Temple and Schur bounds for Cu₂NiCr as a cubane

Site 1 is Ni²⁺ (s = 1); sites 2, 4 are Cu²⁺ (s = 1/2); site 3 is Cr³⁺ (s = 3/2). H = Σ J Sᵢ·Sⱼ over 6 bonds (model values, cm⁻¹):
J = 40 on 2–4
J = 25 on 1–4
J = 16 on 1–3
J = 15 on 1–2
J = 10 on 2–3, 3–4
Bound E(S), the lowest energy of total spin S, and find the ground state's spin.

Bounds are rounded outwards (lower ones down, upper ones up), and the squared elements w and the terms of Schur's sum are rounded up. Errors and differences come from the printed numbers.

With S(…) summing spins, H is H₀ = 40 S₂·S₄ + 10 S(2,4)·S₃ + 16 S₁·S(2,3,4) plus V = −S₁·S₂ + 9 S₁·S₄. If S(2,4) and S(2,3,4) have spins a and b, H₀ has Kambe's levels ε = 15 a(a+1) − 3 b(b+1) + 8 S(S+1) − 64.75. Piece by piece,
  −S₁·S₂ ≥ −1×(1/2) = −0.5
  9 S₁·S₄ ≥ −9×(1/2)×(1 + 1) = −9
So V ≥ −0.5 − 9 = −9.5.

By Weyl, a sector's nth level is at least its nth ε − 9.5; ρ is this bound for n = 2. Its first Kambe state has ⟨H⟩ = η ≥ E, where each bond of V adds J × projection factors × the dot product of the groups it joins. V's squared elements w to other states follow from 6j symbols, and only nonzero ones are listed. Temple gives E ≥ η − Σw/(ρ − η) if η < ρ. The Schur complement gives E ≥ L if L < ρ and Σ w/(ε − 9.5 − L) ≤ η − L.

S = 1/2, 3 multiplets: (a, b) = (0, 3/2) at ε = −70, (1, 3/2) at −40, (1, 1/2) at −31.
  η = −70 + 0 + 0 = −70, and ρ = −49.5.
  To (1, 3/2) at −40: w = (−1 − 9)²×5/12 < 41.667
  To (1, 1/2) at −31: w = (−1 − 9)²×1/12 < 8.3334
  Temple: E ≥ −70 − 50.0004/20.5 ≥ −72.44.
  Schur: L = −72.11 works, as 41.667/22.61 + 8.3334/31.61 ≤ 1.8429 + 0.2637 = 2.1066 ≤ 2.11.

S = 3/2, 4 multiplets: (a, b) = (0, 3/2) at ε = −46, (1, 5/2) at −31, (1, 3/2) at −16, (1, 1/2) at −7.
  η = −46 + 0 + 0 = −46, and ρ = −40.5.
  To (1, 5/2) at −31: w = (−1 − 9)²×9/40 = 22.5
  To (1, 3/2) at −16: w = (−1 − 9)²×1/15 < 6.667
  To (1, 1/2) at −7: w = (−1 − 9)²×5/24 < 20.84
  Temple: E ≥ −46 − 50.007/5.5 ≥ −55.10.
  Schur: L = −49.44 works, as 22.5/8.94 + 6.667/23.94 + 20.84/32.94 ≤ 2.517 + 0.279 + 0.633 = 3.429 ≤ 3.44.

Diagonalization certifies −71.727 ≤ E(1/2) ≤ −71.726. Errors from that upper end, relative to η − E ≈ −70 + 71.726 = 1.726, with Schur and Ritz keeping the lowest Kambe states exactly:
  Weyl: ≥ −79.5 (450%)
  Temple: ≥ −72.44 (41%)
  1 state: ≥ −72.11 (22%), ≤ −70 (100%)
  2 states: ≥ −71.84 (6.6%), ≤ −71.44 (17%)
With the true second level, about −41.598, in place of ρ, Temple's formula would give −70 − 50.0004/28.402 ≈ −71.760, an error of 2.0%.

For other spins Weyl gives E(5/2) ≥ −15.5 from (0, 3/2), E(7/2) ≥ 55.5 from (1, 5/2). So S = 1/2 is lowest, by between −49.44 + 71.726 = 22.286 and −46 + 71.727 = 25.727 cm⁻¹.